Completing the square for a Coulomb-plus-linear potential in two dimensions

(a) A particle in two dimensions has H = −∇² + V with V = r/4 − 1/r (ħ²/2m = 1). E₀ is its lowest energy with angular momentum ℓ = 1. Bound E₀ from below by factorizing H, and from above by a trial state.
(b) As in (a), with V = r/4 − 2/r.
(c) As in (a), with V = r/4 − 6/r.

Bounds are rounded outwards (lower ones down, upper ones up). Gaps, and the percentages by which bounds miss, come from the rounded numbers as printed.

(a) Writing ψ = re^(iθ)f(r) makes f a radial function in 4 dimensions, with ∇²f = f″ + 3f′/r and weight r³.

For real W(r), integrating ‖f′ + Wf‖² by parts gives H = A†A + U, with A = d/dr + W and U = V + div W − W², where div W = W′ + 3W/r (it is enough to treat f that vanish near r = 0). As A†A ≥ 0, E₀ ≥ inf U, and a number lies under U if the difference can be written with no negative term.

With W = a, U = r/4 − a² + (3a − 1)/r, and inf U is largest near a = 0.707. For W = 2/3,
  div W = 2/r and W² = 4/9
  U = r/4 − 4/9 + 1/r
  r(U − 5/9) = r²/4 − r + 1 = (1/4)(r − 2)² ≥ 0
so E₀ ≥ 5/9 > 0.5555.

Upper bound. The mean energy of any trial state is at least E₀. The state f = e^(−a²r²/2) has ⟨rⁿ⁺²⟩/⟨rⁿ⟩ = (n + 4)/(2a²) and ⟨r⟩ = 3√π/(4a), and kinetic energy 2a². So ⟨H⟩ = 2a² + 3√π/(16a) − √π·a/2, which has a minimum near a = 0.524, and a = 1/2 gives E₀ ≤ 1/2 + 3√π/8 − √π/4 = 1/2 + √π/8 < 0.7216.

A more flexible state does better. Take f = (1 + 3r/2)φ with φ = e^(−9r/8), so that f′/φ = 3/8 − 27r/16. Averaging over the normalized φ², ⟨rⁿ⁺¹⟩/⟨rⁿ⟩ = 4(n + 4)/9, so ⟨1/r⟩ = 3/4, ⟨r⟩ = 16/9, ⟨r²⟩ = 320/81 and ⟨r³⟩ = 2560/243. Then
  norm = ⟨9r²/4 + 3r + 1⟩ = 80/9 + 16/3 + 1 = 137/9
  kinetic = ⟨729r²/256 − 81r/64 + 9/64⟩ = 45/4 − 9/4 + 9/64 = 585/64
  potential = ⟨9r³/16 + 3r²/4 − 2r − 3 − 1/r⟩ = 160/27 + 80/27 − 32/9 − 3 − 3/4 = 19/12
and E₀ ≤ (585/64 + 19/12)/(137/9) = 6177/8768 < 0.7045.

So 0.5555 ≤ E₀ ≤ 0.7045, a gap of 27% of the kinetic energy (0.560). Numerically (uncertified) E₀ ≈ 0.70022. On the same scale the lower bound misses it by 26%, and the upper bounds 0.7216 and 0.7045 by 3.8% and 0.76%. In the numerical state, ⟨A†A⟩ makes up 17% of E₀ − 5/9 and ⟨U − 5/9⟩ the other 83%.

(b) With W = a, U = r/4 − a² + (3a − 2)/r, and inf U is largest near a = 0.899. For W = 5/6,
  div W = 5/(2r) and W² = 25/36
  U = r/4 − 25/36 + 1/(2r)
  rU = r²/4 − 25r/36 + 1/2 = (1/4)(r − 25/18)² + 23/1296 ≥ 0
so E₀ ≥ 0.

Upper bound. The state f = e^(−ar) has ⟨rⁿ⁺¹⟩/⟨rⁿ⟩ = (n + 4)/(2a), and kinetic energy a². So ⟨H⟩ = a² + 1/(2a) − 4a/3, which has a minimum near a = 0.946, and a = 1 gives E₀ ≤ 1 + 1/2 − 4/3 = 1/6 < 0.1667.

A more flexible state does better. Take f = (1 + 3r/4)φ with φ = e^(−5r/4), so that f′/φ = −15r/16 − 1/2. Averaging over the normalized φ², ⟨rⁿ⁺¹⟩/⟨rⁿ⟩ = 2(n + 4)/5, so ⟨1/r⟩ = 5/6, ⟨r⟩ = 8/5, ⟨r²⟩ = 16/5 and ⟨r³⟩ = 192/25. Then
  norm = ⟨9r²/16 + 3r/2 + 1⟩ = 9/5 + 12/5 + 1 = 26/5
  kinetic = ⟨225r²/256 + 15r/16 + 1/4⟩ = 45/16 + 3/2 + 1/4 = 73/16
  potential = ⟨9r³/64 + 3r²/8 − 7r/8 − 3 − 2/r⟩ = 27/25 + 6/5 − 7/5 − 3 − 5/3 = −284/75
and E₀ ≤ (73/16 − 284/75)/(26/5) = 931/6240 < 0.1492.

So 0.0000 ≤ E₀ ≤ 0.1492, a gap of 17% of the kinetic energy (0.876). Numerically (uncertified) E₀ ≈ 0.14789. On the same scale the lower bound misses it by 17%, and the upper bounds 0.1667 and 0.1492 by 2.1% and 0.15%. In the numerical state, ⟨A†A⟩ makes up 14% of E₀ and ⟨U⟩ the other 86%.

(c) With W = a, U = r/4 − a² + (3a − 6)/r, and inf U is largest near a = 2.04. For W = 33/16,
  div W = 99/(16r) and W² = 1089/256
  U = r/4 − 1089/256 + 3/(16r)
  r(U + 6855/1792) = r²/4 − 3r/7 + 3/16 = (1/4)(r − 6/7)² + 3/784 ≥ 0
so E₀ ≥ −6855/1792 > −3.826.

Upper bound. The state f = e^(−ar) has ⟨rⁿ⁺¹⟩/⟨rⁿ⟩ = (n + 4)/(2a), and kinetic energy a². So ⟨H⟩ = a² + 1/(2a) − 4a, which has a minimum near a = 2.06, and a = 25/12 gives E₀ ≤ 625/144 + 6/25 − 25/3 = −13511/3600 < −3.753.

So −3.826 ≤ E₀ ≤ −3.753, a gap of 1.7% of the kinetic energy (4.24). Numerically (uncertified) E₀ ≈ −3.7545. On the same scale the lower bound misses it by 1.7%, and the upper by 0.035%. In the numerical state, ⟨A†A⟩ makes up 1% of E₀ + 6855/1792 and ⟨U + 6855/1792⟩ the other 99%.